The Neumann gap of a polyomino of 19 squares

· · · A B · ·
· C · D · · ·
· E F G H I J
K L M · N · ·
· · O · P Q ·
· R S · · · ·

With ∂ψ/∂n = 0 on the boundary of these 19 unit squares, the continuum −∇² has λ₁ = 0. Bound λ₂. How good are the upper bounds from its area and moments?

Bounds are rounded outwards (lower ones down, upper ones up). Widths and ratios come from the printed bounds.

Let m be the mean of ψ on a square. Over adjacent pairs, Σ(m − m′)² ≤ ∫|∇ψ|², and the variance within the squares is at most ∫|∇ψ|²/π². Adding the variances between and within them gives 1/λ₂ ≤ 1/a + 1/π², where a is the gap of the squares' graph Laplacian.

Dropping LM leaves a tree. Join every pair of squares by its path. By Cauchy–Schwarz, 19/a is at most the largest total length of the paths through one link.

link | smaller side | sizes | each side's summed distances to it | total length
FG | CEFKLMORS | 9, 10 | 18, 21 | 9×10 + 10×18 + 9×21 = 459
GH | HIJNPQ | 6, 13 | 9, 33 | 6×13 + 13×9 + 6×33 = 393
FM | MORS | 4, 15 | 6, 39 | 4×15 + 15×6 + 4×39 = 306
EF | CEKL | 4, 15 | 4, 41 | 4×15 + 15×4 + 4×41 = 284
MO | ORS | 3, 16 | 3, 54 | 3×16 + 16×3 + 3×54 = 258
HN | NPQ | 3, 16 | 3, 49 | 3×16 + 16×3 + 3×49 = 243
DG | ABD | 3, 16 | 3, 42 | 3×16 + 16×3 + 3×42 = 222
OS | RS | 2, 17 | 1, 70 | 2×17 + 17×1 + 2×70 = 191
NP | PQ | 2, 17 | 1, 65 | 2×17 + 17×1 + 2×65 = 181
AD | AB | 2, 17 | 1, 58 | 2×17 + 17×1 + 2×58 = 167
EL | KL | 2, 17 | 1, 57 | 2×17 + 17×1 + 2×57 = 165
HI | IJ | 2, 17 | 1, 52 | 2×17 + 17×1 + 2×52 = 155
RS | R | 1, 18 | 0, 87 | 18 + 87 = 105
PQ | Q | 1, 18 | 0, 82 | 18 + 82 = 100
AB | B | 1, 18 | 0, 75 | 18 + 75 = 93
KL | K | 1, 18 | 0, 74 | 18 + 74 = 92
IJ | J | 1, 18 | 0, 69 | 18 + 69 = 87
CE | C | 1, 18 | 0, 59 | 18 + 59 = 77

So a ≥ 19/459 and λ₂ ≥ 0.0412. The full Laplacian has the diagonal (2, 1, 1, 2, 3, 3, 3, 3, 2, 1, 1, 3, 3, 2, 2, 2, 1, 1, 2). With 0.0812 taken off it, the pivots are 1.92, 0.398, 0.919, 0.715, 1.83, 2.37, 1.10, 2.01, 1.42, 0.215, 0.919, 1.06, 0.244, −2.20, 3.05, 1.60, 0.292, 0.919, 0.00015. Only N's is negative, so a > 0.0812 and λ₂ ≥ 0.0805. From above, try a bilinear ψ with these corner values:

  ·   ·   ·  −6  −6  −6   ·   ·
  ·  11  11  −6  −5  −6   ·   ·
  ·  11   9  −1  −7 −15 −18 −19
 14  12  10   5 −11 −15 −18 −19
 13  13  14  15 −18 −19 −21   ·
  ·  23  21  20 −20 −21 −21   ·
  ·  23  22  22   ·   ·   ·   ·

Summed from A to S, ∫|∇ψ|² = (4 + 4 + 16 + 100 + 30 + 436 + 832 + 256 + 54 + 6 + 10 + 48 + 354 + 228 + 220 + 30 + 16 + 16 + 16)/6 = 446, ∫ψ² = (1192 + 1192 + 3976 + 850 + 3984 + 1402 + 832 + 5308 + 9828 + 12324 + 6088 + 5424 + 4524 + 9042 + 11134 + 13704 + 15136 + 17830 + 16264)/36 = 23339/6 and ∫ψ = 3/2. Without its mean, ψ gives λ₂ ≤ 0.115. On triangles of diameter h, Crouzeix–Raviart elements with Liu's correction, and conforming linear ones, give these lower and upper bounds:

h | edges | lower | upper | width/upper | time
1 | 133 | 0.088 | 0.119 | 26% | 8 ms
1/2 | 494 | 0.096 | 0.109 | 12% | 20 ms
1/4 | 1900 | 0.0999 | 0.1049 | 4.8% | 30 ms
1/8 | 7448 | 0.1014 | 0.1034 | 1.9% | 0.2 s (also bounding λ₃ to λ₆)

From the picture's lower left corner, the centroid is (125/38, 113/38), the variances of x and y are 11569/4332 and 9193/4332, and their covariance is 150/361. So 2x + y, less its mean, gives λ₂ ≤ 0.346, which is 3.3 times the table's 0.1034. The disc of equal area (Szegő–Weinberger) gives 1.8412²π/19 ≤ 0.561, or 5.4 times.